A two-dimensional donor in a half disc with a harmonic potential: hypervirial bounds

In effective atomic units, H = −½∇² − 1/r + 0.005r² acts in the 2D continuum region r < 6, 0 < φ < π, with ψ = 0 at r = 6 and ψ = 0 on the flat part of the boundary. Use moments of the density to locate E, the second level with the angular factor sin φ, and its force on the wall at r = R = 6, meaning −∂E/∂R at fixed potential. Levels are counted within that sector.

Bounds, including intermediate ones, are rounded outwards (lower ones down, upper ones up). Gaps come from the printed numbers.

With r = 6x and e = 72E, u = √r × (radial function) obeys −u″ + Qu = eu, where Q = (3/4)/x² − 12/x + (324/25)x². Let ∫u² dx = 1 and w = u′(1)². For g(0) = 0, the commutator with g∂ + ∂g gives ⟨Dg⟩ = g(1)w, where Dg = ½g‴ + 2(e − Q)g′ − Q′g. So
  g = x: w = 2e + 12⟨1/x⟩ − (1296/25)⟨x²⟩
  g = x²: w = 4e⟨x⟩ − (3/2)⟨1/x⟩ + 36 − (1944/25)⟨x³⟩
  g = x³: w = 6e⟨x²⟩ + 60⟨x⟩ − (2592/25)⟨x⁴⟩
  g = x⁴: w = 8e⟨x³⟩ + (15/2)⟨x⟩ + 84⟨x²⟩ − (648/5)⟨x⁵⟩
  g = x⁵: w = 10e⟨x⁴⟩ + 24⟨x²⟩ + 108⟨x³⟩ − (3888/25)⟨x⁶⟩
  g = x⁶: w = 12e⟨x⁵⟩ + (105/2)⟨x³⟩ + 132⟨x⁴⟩ − (4536/25)⟨x⁷⟩
  g = x⁷: w = 14e⟨x⁶⟩ + 96⟨x⁴⟩ + 156⟨x⁵⟩ − (5184/25)⟨x⁸⟩
  g = x⁸: w = 16e⟨x⁷⟩ + (315/2)⟨x⁵⟩ + 180⟨x⁶⟩ − (5832/25)⟨x⁹⟩
If Dg > 0 inside and g(1) ≤ 0, the two sides have opposite signs, so no level has that e. Dg is linear in e, so checking two energies excludes all between. The windows below are placed knowing the levels, from local-energy bounds.

g = x − 30x² + 188x³ − 474x⁴ + 583x⁵ − 353x⁶ + 85x⁷ has g(1) = 0 and
  x·Dg = e(2x − 120x² + 1128x³ − 3792x⁴ + 5830x⁵ − 4236x⁶ + 1190x⁷) + 57 − 1080x + 7725x² − (646896/25)x³ + (467643/10)x⁴ − (1448196/25)x⁵ + (373452/5)x⁶ − (2266704/25)x⁷ + (1601208/25)x⁸ − (88128/5)x⁹.
At e = −2 that is 57 − 1084x + 7965x² − (703296/25)x³ + (543483/10)x⁴ − (1739696/25)x⁵ + (415812/5)x⁶ − (2326204/25)x⁷ + (1601208/25)x⁸ − (88128/5)x⁹, which stays above 0.077 on 0 < x < 1, coming closest near x = 0.48.
At e = 0 that is 57 − 1080x + 7725x² − (646896/25)x³ + (467643/10)x⁴ − (1448196/25)x⁵ + (373452/5)x⁶ − (2266704/25)x⁷ + (1601208/25)x⁸ − (88128/5)x⁹, which stays above 0.61 on 0 < x < 1, coming closest near x = 0.52.
This excludes −2 ≤ e ≤ 0.

g = 2x + 15x² − 526x³ + 2856x⁴ − 6563x⁵ + 7576x⁶ − 4366x⁷ + 1006x⁸ has g(1) = 0 and
  x·Dg = e(4x + 60x² − 3156x³ + 22848x⁴ − 65630x⁵ + 90912x⁶ − 61124x⁷ + 16096x⁸) + 3/2 + 540x − 10140x² + (2057208/25)x³ − (1561152/5)x⁴ + (15885792/25)x⁵ − (4463943/5)x⁶ + (30043944/25)x⁷ − (34364736/25)x⁸ + (22633344/25)x⁹ − (5866992/25)x¹⁰.
At e = 6 that is 3/2 + 564x − 9780x² + (1583808/25)x³ − (875712/5)x⁴ + (6041292/25)x⁵ − (1736583/5)x⁶ + (20875344/25)x⁷ − (31950336/25)x⁸ + (22633344/25)x⁹ − (5866992/25)x¹⁰, which stays above 1 on 0 < x < 1, coming closest near x = 0.55.
At e = 11 that is 3/2 + 584x − 9480x² + (1189308/25)x³ − (304512/5)x⁴ − (2162458/25)x⁵ + (536217/5)x⁶ + (13234844/25)x⁷ − (29938336/25)x⁸ + (22633344/25)x⁹ − (5866992/25)x¹⁰, which stays above 0.78 on 0 < x < 1, coming closest near x = 0.15.
This excludes 6 ≤ e ≤ 11.

g = −x² − 25x³ + 373x⁴ − 1874x⁵ + 4781x⁶ − 6910x⁷ + 5745x⁸ − 2569x⁹ + 480x¹⁰ has g(1) = 0 and
  x·Dg = e(−4x² − 150x³ + 2984x⁴ − 18740x⁵ + 57372x⁶ − 96740x⁷ + 91920x⁸ − 46242x⁹ + 9600x¹⁰) + 3/2 − 36x + (2595/2)x² − 13644x³ + (2434413/50)x⁴ − 29676x⁵ − (2214633/10)x⁶ + (17724612/25)x⁷ − (30630516/25)x⁸ + (7711488/5)x⁹ − (6700968/5)x¹⁰ + (3329424/5)x¹¹ − (684288/5)x¹².
At e = 36 that is 3/2 − 36x + (2307/2)x² − 19044x³ + (7805613/50)x⁴ − 704316x⁵ + (18439287/10)x⁶ − (69341388/25)x⁷ + (52097484/25)x⁸ − (612072/5)x⁹ − (4972968/5)x¹⁰ + (3329424/5)x¹¹ − (684288/5)x¹², which stays above 0.083 on 0 < x < 1, coming closest near x = 0.17.
At e = 37 that is 3/2 − 36x + (2299/2)x² − 19194x³ + (7954813/50)x⁴ − 723056x⁵ + (19013007/10)x⁶ − (71759888/25)x⁷ + (54395484/25)x⁸ − (843282/5)x⁹ − (4924968/5)x¹⁰ + (3329424/5)x¹¹ − (684288/5)x¹², which stays above 0.1 on 0 < x < 1, coming closest near x = 0.16.
This excludes 36 ≤ e ≤ 37.

Local-energy bounds show that the second level is the only one between e = 11 and 36, with the next Δ ≈ 50.4 higher. For each degree of g, linear programs extend chains of excluded windows inwards from those two values until the steps become small, each aimed part of the way to the known level and checked exactly. On what is left, any g with g(1) = 1 puts w between the extremes of Dg.
degree | new windows | e ≥ | e ≤ | gap/Δ | w ≥ | w ≤ | seconds
4 | 0 | 11 | 36 | 0.50 | 32 | 92 | 0.06
6 | 0 | 11 | 36 | 0.50 | 37 | 90 | 0.08
8 | 2 | 14 | 36 | 0.44 | 43 | 89 | 0.1
10 | 9 | 16.0 | 22.5 | 0.13 | 47 | 61 | 0.3
12 | 18 | 20.30 | 20.88 | 0.012 | 56.1 | 57.3 | 0.7
14 | 10 | 20.35 | 20.75 | 0.0079 | 56.20 | 57.01 | 0.6
16 | 10 | 20.46 | 20.67 | 0.0042 | 56.45 | 56.86 | 0.7
The best of these give 0.2841 ≤ E ≤ 0.2871, and the force w/(2R³) = w/432 lies between 0.13067 and 0.13163.

The eigenfunction has e ≈ 20.63, ⟨1/x⟩ ≈ 2.815, ⟨x⟩ ≈ 0.5386 and ⟨x²⟩ ≈ 0.3524 (uncertified), so the first relation reads w ≈ 41.26 + 33.78 − 18.27 ≈ 56.8.